Raising a lower bound one Pauli string at a time: 8 electrons in 7 orbitals of the formamidinium ion with its N1–C–N3–H7 dihedral at 150°

The formamidinium ion (CH₅N₂⁺, SMILES NC=[NH2+], with its heavy atoms numbered from the left), turned about its C–N3 bond so that the dihedral N1–C–N3–H7 is 150° (from 180°). Bond lengths in Å: N1–C, C–N3 1.30; C–H6 1.09; N3–H8 1.01. We keep 8 electrons in 7 delocalized RHF/cc-pVDZ orbitals, named by their main parts, and freeze the other 16. Filled in the mean field: 1 = σ(N3–H8) − σ(C–H6), 2 = σ(C–H6), 3 = π(N1–C) + π(C–N3), 4 = π(N1–C) − π(C–N3). Empty: 5 = π*(N1–C–N3), 6 = σ*(N3–H8) − σ*(C–H6), 7 = σ*(N3–H8) + σ*(C–H6).

We keep only the states in which each of the orbital pairs (1, 6), (2, 7) and (3, 5) holds one up and one down electron. Orbital 4 stays full. Each electron is then a qubit, which is 0 in the first orbital of its pair and 1 in the second. Qubits 1, 2 and 3 are the pairs' up electrons, and 4, 5 and 6 their down electrons. Leaving out states can only raise the energy, so a lower bound for these qubits is not one for the whole active space. In Pauli strings, with rounded coefficients in millihartree and without its constant or any very small terms, H is defined as the average of this sum and its image under the exchange of qubits 1 ↔ 4, 2 ↔ 5 and 3 ↔ 6:
−51 X1 − 975 Z1 + 23 X2 − 891 Z2 − 60 X3 − 461 Z3 − 68 X1X2 + 20 X1Z2 − 83 Y1Y2 − 14 Z1X2 − 111 Z1Z2 − 4 X1X3 − 6 X1Z3 − 2 Y1Y3 + 30 Z1X3 + 8 Z1Z3 + 93 X1X4 + 41 X1Z4 + 37 Z1Z4 + 101 X1X5 + 5 X1Z5 + 30 Z1X5 − 29 Z1Z5 + 7 X1X6 − 8 X1Z6 + 37 Z1X6 + 13 Z1Z6 − 29 X2X3 − 19 X2Z3 + 2 Y2Y3 − 31 Z2X3 − 13 Z2Z3 + 92 X2X5 + 8 X2Z5 + 30 Z2Z5 − 49 X2X6 − 29 X2Z6 − 38 Z2X6 − 15 Z2Z6 + 90 X3X6 + 61 X3Z6 + 16 Z3Z6

E₀ is the lowest eigenvalue of this H. Its energy is linear in the moments, the expectation values of Pauli strings. As H is real, we can take the state to be real, so that strings with an odd number of Y's have moment zero. We also average the state over the exchange, so that a string and its image have the same moment. Minimizing ⟨H⟩ over all values of the moments that meet a chosen set of necessary conditions is a semidefinite program, and gives a lower bound (the moment or sum-of-squares hierarchy, or bootstrap).

The conditions that we impose are:
- Box bounds: every moment is within ±1.
- The square O†O has ⟨O†O⟩ ≥ 0 for every real combination O of the operators in a chosen basis, so that their moment matrix ⟨A†B⟩ is positive semidefinite. The basis can hold 1 and any string on one or two qubits, times i if it has an odd number of Y's. Products follow from X² = Y² = Z² = 1, XY = iZ, YZ = iX and ZX = iY. A moment enters the program when it first appears in H or in a condition, so a larger basis can bring new unknowns. So we test a candidate on the known part of its matrix, leaving out the operators whose products with it are new moments.

This H is small enough to diagonalize, so we do that first. To make a trial state, we take the main kets of the exact lowest state, and optimize and round their amplitudes. This trial state, which we don't normalize, gives an upper bound. Its kets give the qubits in order, with Z = 1 on 0 and Z = −1 on 1.
ψ = 1000|000000⟩ − 96|001001⟩ − 45|100100⟩ − 45|010010⟩ − 29|010100⟩ − 29|100010⟩ + 15|001010⟩ + 15|010001⟩ − 11|001000⟩ − 11|000001⟩ + 7|011000⟩ + 7|000011⟩ + 5|011011⟩ + 4|101101⟩ − 3|100000⟩ − 3|000100⟩ + 3|110110⟩ + 3|011101⟩ + 3|101011⟩ − 2|001100⟩ − 2|100001⟩ + 2|011001⟩ + 2|001011⟩ + |011010⟩ + |010011⟩
Its energy is U ≈ −2411.842, and its correlation energy, counted from its first ket, is 21. By the gap we mean U minus the lower bound, and by a gain or loss a rise or fall of the lower bound. We also use E₀ to judge our progress and decide when to stop.

We start with these operators in the basis:
Basis: 1, X1, iY1, Z1, X2, iY2, Z2, X3, iY3, Z3, X4, iY4, Z4, X5, iY5, Z5, X6, iY6, Z6
The bound is then −2415.95.

At each step we look for single operators or small groups that would rule out the current minimizer, and shortlist them, mainly by cheap estimates that use ψ. We try each candidate by solving again, and keep the one that raises the bound most per operator. Those that we show or work through are picked afterwards: the winner, and a sample that favours large gains and violations. Choices are made before rounding, and ties or very near ties are broken arbitrarily. Gains, losses and computed bounds follow from the rounded gaps, so a very small gain or loss shows as zero. Moments, matrix entries, weights and other diagnostics are each rounded from unrounded values, so they can disagree in the last digits, or show as zero when small. Numbers are computed in floating point unless they are called proved. Proved bounds are rounded outwards, and the windows between them come from the printed numbers, as do percentages. By the minimizer we mean the optimal moments, taken near their analytic centre if they aren't unique.

The dual solution is a certificate: it writes ⟨H⟩ as the bound plus nonnegative terms, such as weighted squares. A term's slack is its value in ψ, so the slacks add up to the gap and show where the bound, or ψ, falls short. In a tight certificate, an operator's square can therefore have a large weight only if the operator nearly annihilates ψ. A certificate's split into squares isn't unique, so squares that we quote in different places can come from different splits.

Step 1. The gap is 4.11. We try 30 candidates, and show 10.
Terms with most slack, taking at most one from each block: the square of Z1 + Z4 − 0.91 Z2 − 0.91 Z5 + … with weight 21 has 1.6.
(a) The minimizer has ⟨Z3Z6⟩ = 0.90 (1.00 in ψ), ⟨Z3⟩ = 0.975, ⟨X3X6⟩ = −0.22 and ⟨Y3Y6⟩ = 0.22. For O = Z3 + Z6 + 0.4 iX3Y6 − 1.9,
⟨O†O⟩ = 5.77 + 2⟨Z3Z6⟩ − 0.8⟨Y3Y6⟩ − 7.6⟨Z3⟩ + 0.8⟨X3X6⟩ = 5.770 + 1.800 − 0.176 − 7.410 − 0.176 = −0.192, against 0.008 in ψ.
Adding iX3Y6 would bring in 4 new moments. It gains 1.27.
(b) The minimizer has ⟨Z2Z3⟩ = 0.996 (0.975 in ψ). For O = Z5 − Z6 − 0.2 iY3X6,
⟨O†O⟩ = 2.04 − 2⟨Z2Z3⟩ − 0.4⟨Y3Y6⟩ = 2.040 − 1.992 − 0.088 = −0.040, against 0.014 in ψ.
Adding iY3X6 would bring in 4 new moments. It gains 1.27.
Gains from other candidates: iY1Z2 → 1.24; Z1X5 and iZ1Y5 → 0.83; Z1Z5 → 0.65; iZ2Y3, iY3Z4 and iY3Z6 → 1.26; iY2Z4 → 0.82; Z3Z5 → 0.08; iY4Z5 → 1.24; Z4X5 → 1.22.
We keep iX3Y6.

In tables, O combines the new operators, and perhaps some already in the basis, so that its square has a negative average at the minimizer.

Step 2. The gap is 2.835. We try 29 candidates, and show 10.
Terms with most slack: the square of Z4 + 0.98 Z1 − 0.88 Z5 − 0.88 Z2 + … with weight 25 has 1.5.
The off-diagonal moments that lower the minimizer's energy most, relative to ψ, are ⟨X1X4⟩ = −0.114 (−0.090 in ψ; coefficient 93 in ⟨H⟩, counting every term with this moment), ⟨X2X5⟩ = −0.112 (−0.089 in ψ; coefficient 92 in ⟨H⟩), ⟨X1X5⟩ = −0.070 (−0.058 in ψ; coefficient 101 in ⟨H⟩) and ⟨X1X2⟩ = 0.013 (0.005 in ψ; coefficient −68 in ⟨H⟩).
The minimizer has ⟨Z1Z2⟩ = 1.0000 (0.988 in ψ) and ⟨X1X4⟩ = −0.114. For O = Z4 − Z5 + 0.1 iX1Y4,
⟨O†O⟩ = 2.01 − 2⟨Z1Z2⟩ + 0.2⟨X1X4⟩ = 2.0100 − 2.0000 − 0.0228 = −0.0128, against 0.016 in ψ.
Adding iX1Y4 would bring in 5 new moments. It gains 1.327.
Other candidates:
add | O | ⟨O†O⟩ | in ψ | gain
iZ1Y2 | X2 + iZ1Y2 + 0.1 X5 | −0.012 | 0.016 | 1.281
X1Z5, iY1Z5 | X1 + iY1 − X1Z5 − iY1Z5 | −0.073 | 0.014 | 0.798
iY1Z5 | iY1 + 0.5 X1 − 0.5 iY1Z5 + 0.07 X5 | −0.0047 | 0.0045 | 0.788
Z1Z5 | Z1 + Z5 − Z1Z5 − 1 | −0.073 | 0.014 | 0.625
Z2X4 | X4 + 0.6 iY4 − 0.4 Z2X4 − 0.1 iY2 − 0.07 iY1 | −0.0077 | 0.0036 | 0.777
iY2X5 | Z1 − Z2 + Z4 − Z5 − 0.2 iY2X5 | −0.050 | 0.035 | 1.120
Z2Z5 | Z2 + Z5 − Z2Z5 − 1 | −0.075 | 0.032 | 0.510
iY4Z5 | X4 + iY4Z5 + 0.1 X1 | −0.013 | 0.016 | 1.279
Z4X5 | iY5 + Z4X5 − 0.1 iY2 | −0.012 | 0.016 | 1.255
We keep iX1Y4. The new certificate has iX1Y4 in the square of Z4 − 0.47 Z5 + 0.11 iX1Y4 − 0.65 + …, with weight 110, and its cross terms with iX1Y4 supply 23 of the coefficient 93 of ⟨X1X4⟩ in ⟨H⟩.

Step 3. The gap is 1.508. We try 29 candidates, and show 11.
Terms with most slack: the square of Z4 − 0.72 Z5 − 0.3 Z2 − 0.26 + … with weight 71 has 0.84.
The minimizer has ⟨Z2Z5⟩ = 0.965 (0.996 in ψ), ⟨Z2⟩ = 0.9911, ⟨X2X5⟩ = −0.11 and ⟨Y2Y5⟩ = 0.11. For O = iY2 + 0.5 X2 − 0.5 iY2Z5 + 0.1 X5,
⟨O†O⟩ = 1.51 − 2⟨Z2⟩ + 0.5⟨Z2Z5⟩ + 0.1⟨X2X5⟩ − 0.1⟨Y2Y5⟩ = 1.5100 − 1.9822 + 0.4825 − 0.0110 − 0.0110 = −0.0117, against 0.0024 in ψ.
Adding iY2Z5 would bring in 6 new moments. It gains 0.647.
Gains from other candidates: iZ1Y2 → 0.631; X2Z4 → 0.535; iY2Z4 → 0.544; Z2Z4 → 0.354; X2Z5 → 0.637; X2Z5 and iY2Z5 → 0.654; Z2X5 and iZ2Y5 → 0.654; Z2Z5 → 0.391; X4Z5 → 0.602; iY4Z5 → 0.620.
We keep iY2Z5. The new certificate has iY2Z5 in the square of X5 + 0.96 iY5 + 0.31 iY2 − 0.13 iY2Z5 − 0.07 Z2 + …, with weight 344, and its cross terms with iY2Z5 supply 5.6 of the coefficient 8 of ⟨X2Z5⟩ in ⟨H⟩.

Step 4. The gap is 0.861. We try 29 candidates, and show 11.
The minimizer has ⟨Z1Z2⟩ = 0.9942 (0.988 in ψ), ⟨Z1Z4⟩ = 0.9971, ⟨X1X5⟩ = −0.066, ⟨Y1Y5⟩ = 0.066 and ⟨Z1Z5⟩ = 0.9900. For O = Z1 − 0.64 Z4 − 0.37 Z2 − 0.07 iY2X4,
⟨O†O⟩ = 1.5514 − 1.28⟨Z1Z4⟩ − 0.74⟨Z1Z2⟩ + 0.4736⟨Z1Z5⟩ − 0.0896⟨Y1Y5⟩ + 0.0518⟨X1X5⟩ = 1.55140 − 1.27629 − 0.73571 + 0.46886 − 0.00591 − 0.00342 = −0.00107, against 0.0059 in ψ.
Adding iY2X4 would bring in 4 new moments. It gains 0.585.
Gains from other candidates: iY1Z2 → 0.544; iZ1Y2 → 0.548; iX1Y5 → 0.538; iY1X5 → 0.568; iX2Y4 → 0.569; iY2Z4 → 0.081; X2Z5 → 0.007; X4Z5 → 0.518; iY4Z5 → 0.541; iZ4Y5 → 0.542.
We keep iY2X4. The new certificate has iY2X4 in the square of Z4 − 0.18 X4 + 0.06 iY2X4 − 0.87 + …, with weight 379.

Step 5. The gap is 0.276. We try 29 candidates, and show 5.
add | O | ⟨O†O⟩ | in ψ | gain
iZ1Y2 | (no short one found with round coefficients and a sizeable violation) | – | – | 0.064
X3Z5 | iY3 + 0.76 X3 + 0.227 X3Z5 − 0.19 iY6 + 0.02 Z3 + 0.02 iY5 | −0.00022 | 0.00075 | 0.006
X3X6 | iX3Y6 + 0.9 X3X6 + 0.6 Z3 + 0.05 iY2X4 − 0.41 | −0.0013 | 0.0031 | 0.002
iY3X6 | Z3 − Z6 + iX3Y6 − iY3X6 | −0.0012 | 0.0011 | 0.000
Y3Y6 | iX3Y6 − 0.98 Y3Y6 + 0.2 Z3 + 0.05 iY2X4 + 0.02 iY6 | −0.00094 | 0.0035 | 0.002
We keep iZ1Y2. The new certificate has iZ1Y2 in the square of X2 + 0.94 iY2 + 0.19 Z4 + 0.09 iZ1Y2 + …, with weight 425.

Step 6. The gap is 0.212. We try 29 candidates, and show 4.
Terms with most slack: the square of X3 + 0.98 iY3 + 0.69 Z4 − 1 + … with weight 132 has 0.09.
add | O | ⟨O†O⟩ | in ψ | gain
Z1X2 | (no short one found with round coefficients and a sizeable violation) | – | – | 0.057
iY1Z4, iY1Z5 | X1 + 0.69 iY1Z4 − 0.48 X2 − 0.48 iZ1Y2 + 0.31 iY1Z5 + 0.02 X6 | −0.00031 | 0.00028 | 0.028
Y2Y4 | X1 + iY1 − 0.16 iY2X4 + 0.154 Y2Y4 + 0.09 X4 − 0.06 iY5 | −0.00012 | 0.00031 | 0.005
Y2Y5 | Z1 − Z2 + Z4 − Z5 − 0.2 Y2Y5 + 0.18 iX1Y4 | −0.0035 | 0.0028 | 0.050
We keep Z1X2. To see why Z1X2 and iZ1Y2 go together, note that Z1X2|000000⟩ = −iZ1Y2|000000⟩. So this ket of ψ is annihilated by Z1X2 + iZ1Y2. Its square averages to 0.013 in ψ, against 1.0 for Z1X2 alone. The new certificate has Z1X2 in the square of iY1 + X1 − 0.4 Z1X2 − 0.4 iZ1Y2 + …, with weight 178.

Step 7. The gap is 0.155. We try 29 candidates, and show 5.
add | O | ⟨O†O⟩ | in ψ | gain
Z1Z4 | Z1 + Z4 − Z1Z4 + 0.18 iX1Y4 − 0.99 | −0.0014 | 0.00010 | 0.015
X1X5 | Z4 + 0.98 Z1 + 0.18 iX1Y4 − 0.06 X1X5 + 0.06 iY2X4 − 1.97 | −0.00053 | 0.00019 | 0.014
X2Z5 | Z1X2 + iZ1Y2 + X2Z5 + iY2Z5 − 0.1 iY4 + 0.06 iY6 | −0.0020 | 0.0011 | 0.005
Y2Y5 | Z2 − Z4 − 0.96 Z1 + 0.95 Z5 − 0.18 iX1Y4 + 0.18 Y2Y5 | −0.0017 | 0.0021 | 0.021
Z5X6 | iY6 + 0.75 X6 + 0.23 Z5X6 − 0.19 iY3 + 0.03 iY2 + 0.02 Z6 | −0.00039 | 0.00075 | 0.005
We keep Y2Y5.

Step 8. The gap is 0.134. We try 29 candidates, and show 9.
Terms with most slack: the square of X3 + 0.95 iY3 + 0.41 X6 − 0.45 + … with weight 137 has 0.067.
The minimizer has ⟨Y2Z3Y5⟩ = 0.064 (0.088 in ψ; coefficient 0 in ⟨H⟩), ⟨Z2⟩ = 0.9935, ⟨Z3⟩ = 0.981 and ⟨Y2Y5⟩ = 0.091. For O = iX2Y5 − Y2Y5 − 0.5 Z6 + 0.6,
⟨O†O⟩ = 2.61 − 2⟨Z2⟩ + ⟨Y2Z3Y5⟩ − 1.2⟨Y2Y5⟩ − 0.6⟨Z3⟩ = 2.6100 − 1.9870 + 0.0640 − 0.1092 − 0.5886 = −0.0108, against 0.014 in ψ.
Adding iX2Y5 would bring in 6 new moments. It gains 0.023.
Gains from other candidates: iY2Z3, Z3X5 and iZ3Y5 → 0.013; iY2X5 → 0.023; Z2X5 and iZ2Y5 → 0.009; iY2Z6 → 0.013; Z3X5 → 0.005; iZ3Y5 → 0.012; iY5Z6 → 0.010; Z5X6 → 0.006.
We keep iX2Y5.

Step 9. The gap is 0.111. We try 29 candidates, and show 4.
add | O | ⟨O†O⟩ | in ψ | gain
Y2Y6 | (no short one found with round coefficients and a sizeable violation) | – | – | 0.014
iY2Z6 | X5 + iY5 − 0.19 iY2Z6 − 0.1 X2 + 0.06 X1 − 0.03 X3 | −0.00090 | 0.0020 | 0.007
X3X6 | X3X6 + iX3Y6 + 0.2 Z3 + 0.05 iY2X4 − 0.04 iX1Y4 − 0.04 iX2Y5 | −0.0035 | 0.0075 | 0.009
Y3Y6 | iX3Y6 − Y3Y6 + 0.2 Z3 + 0.05 iY2X4 − 0.04 iX1Y4 − 0.04 iX2Y5 | −0.0035 | 0.0075 | 0.006
We keep Y2Y6.

Step 10. The gap is 0.097. We try 29 candidates, and show 4.
Terms with most slack: the square of X3 + 0.95 iY5 + 0.92 X5 + 0.91 X6 + … with weight 65 has 0.037.
add | O | ⟨O†O⟩ | in ψ | gain
iY2X3, Y2Y3, Y3Y6 | iY2X3 − Y2Y3 − iX3Y6 + Y3Y6 + 0.2 Y2Y6 − 0.2 | −0.0088 | 0.0032 | 0.012
iY3X4 | (no short one found with round coefficients and a sizeable violation) | – | – | 0.010
X3X6 | iX3Y6 + 0.98 X3X6 − 0.37 iY2 + 0.37 iZ1Y2 + 0.2 Z3 − 0.03 iX1Y4 | −0.0011 | 0.0039 | 0.007
iZ3Y6 | X2 + iY2 + 0.69 iZ3Y6 + 0.65 X6 + 0.08 X5 + 0.06 X4 | −0.0021 | 0.0017 | 0.005
We keep iY3X4.

With 10 operators added, the bound is −2411.929 and the gap is 0.087. We stop here, because little is left to gain in this way.

Putting every allowed operator into the basis would leave a gap of 0.028.

To see which of the first 9 choices still matter, we take each out of the final basis in turn:
operators | gain when added | loss if removed now
iX3Y6 | 1.27 | 1.201
iX1Y4 | 1.327 | 0.680
iY2Z5 | 0.647 | 0.034
iY2X4 | 0.585 | 0.062
iZ1Y2 | 0.064 | 0.075
Z1X2 | 0.057 | 0.012
Y2Y5 | 0.021 | 0.037
iX2Y5 | 0.023 | 0.025
Y2Y6 | 0.014 | 0.014

The sum-of-squares certificate for the conditions that we chose, rounded to rational numbers and verified in exact arithmetic, proves E₀ ≥ −2411.929. These are some of its main squares:
weight | operator | slack
375 | X5 + 0.98 iY5 + 0.12 iY2 + 0.12 X2 + … | 0.019
304 | X1 + iY1 − 0.13 Z1X2 − 0.13 iZ1Y2 + … | 0.017
152 | Z4 + 0.12 Z1 − 0.11 Z5 − 0.96 + … | 0.006
121 | X3 + 0.95 iY3 + 0.36 X6 − 0.3 + … | 0.019
70 | iY6 + 0.97 X6 + 0.41 iY4 − 0.5 + … | 0.009
55 | iY2 + X2 + 0.48 Z2 − 0.43 + … | 0.009
Note that X5|000000⟩ = −iY5|000000⟩. So this ket of ψ is annihilated by X5 + iY5. Its square averages to 0.013 in ψ, against 1.0 for X5 alone.
Note that X1|000000⟩ = −iY1|000000⟩. So this ket of ψ is annihilated by X1 + iY1. Its square averages to 0.011 in ψ, against 1.0 for X1 alone.
Note that Z4|000000⟩ = |000000⟩. So this ket of ψ is annihilated by Z4 − 1. Its square averages to 0.011 in ψ, against 1.0 for Z4 alone.

With the trial state, we have proved −2411.929 ≤ E₀ ≤ −2411.842, a window of 0.087, or 0.41% of ψ's correlation energy. Our earlier diagonalization gave E₀ ≈ −2411.870, so the lower bound is off by 0.059 and the upper by 0.028.